Proving the ground-state spin of a seven-site cluster with 11 bonds as a site energy varies

The seven sites have one orbital each, and the 11 bonds are 1–2–…–7, 1–5, 2–4, 2–5, 2–7 and 4–6. The Hamiltonian is H = −t Σ hᵢⱼ + U Σ nᵢ↑nᵢ↓ + V Σ (nᵢ − 1)(nⱼ − 1), where hᵢⱼ = Σσ (c†ᵢσ cⱼσ + h.c.) hops along a bond. Here t = 1, U = 4 and V = 2 on the bonds, so energies are in units of t.

Let H(λ) be this Hamiltonian with the energy of site 7 lowered by λ. E(S) is the finite model's lowest energy with six electrons and total spin S. Which spin is lowest at each point of 0 ≤ λ ≤ 1.5?

Lower bounds are rounded down, intervals where the spin is proved are rounded inwards, and those that contain a crossing outwards. Percentages come from the printed intervals.

Values on a grid prove nothing in between, but each E is a minimum of functions linear in λ, and so is concave. It therefore lies above the chord through any two lower bounds, between their points, and below the straight line ⟨H(λ)⟩ of any one trial state, whose slope is that state's occupation of the shifted sites, with a minus sign. The lower bounds below come from verified Cholesky factorizations (the numbers of multiplets are 490 for S = 0 and 588 for S = 1; 0.6 s in all), and the lines from the lowest state at each point, rounded upwards.

λ | E(0) ≥ | line above E(0) | E(1) ≥ | line above E(1) | other spins ≥
0 | −7.7415 | −7.7414 − 0.4924λ | −7.8002 | −7.8001 − 0.6114λ | −6.0522
0.5 | −8.1277 | −7.6114 − 1.0324λ | −8.1357 | −7.7721 − 0.727λ | −6.4391
0.53 | −8.1591 | −7.5978 − 1.0588λ | −8.1576 | −7.7689 − 0.7332λ | −6.4634
1.5 | −9.5070 | −7.0815 − 1.6169λ | −8.9933 | −7.1522 − 1.2273λ | −7.3257

The lines above E(0) from λ = 0.53 and 1.5 meet at λ ≈ 0.9251, at a height of −8.5773. The nearest rival chord, under E(1), is at −8.4980 there and clears both ends too, so S = 0 on that whole interval. Between λ = 0.5 and 0.53, the chord under E(0) minus the line −7.7721 − 0.727λ above E(1) goes from 0.0079 to −0.00169, which gives S = 1 from 0.5 up to 0.524. Between λ = 0.53 and 0.5, the chord under E(1) minus the line −7.5978 − 1.0588λ above E(0) goes from 0.001364 to −0.0085, which gives S = 0 from 0.53 down to 0.5259. The points were chosen one at a time, each near the middle of a long stretch that was still open. Using every interval's chords and the lines from its two ends, they decide this much:

point added | proved | share of the range left open
0 and 1.5 | S = 1 on (0, 0.1); S = 0 on (0.88, 1.5) | 52%
0.5 | S = 1 on (0, 0.51); S = 0 on (0.55, 1.5) | 2.7%
0.53 | S = 1 on (0, 0.5248); S = 0 on (0.5259, 1.5) | 0.073%

The triplet and the singlet cross somewhere in 0.5248 ≤ λ ≤ 0.5259. At λ = 0.53 their lines' slopes are −0.7332 and −1.0588, so raising λ favours the singlet.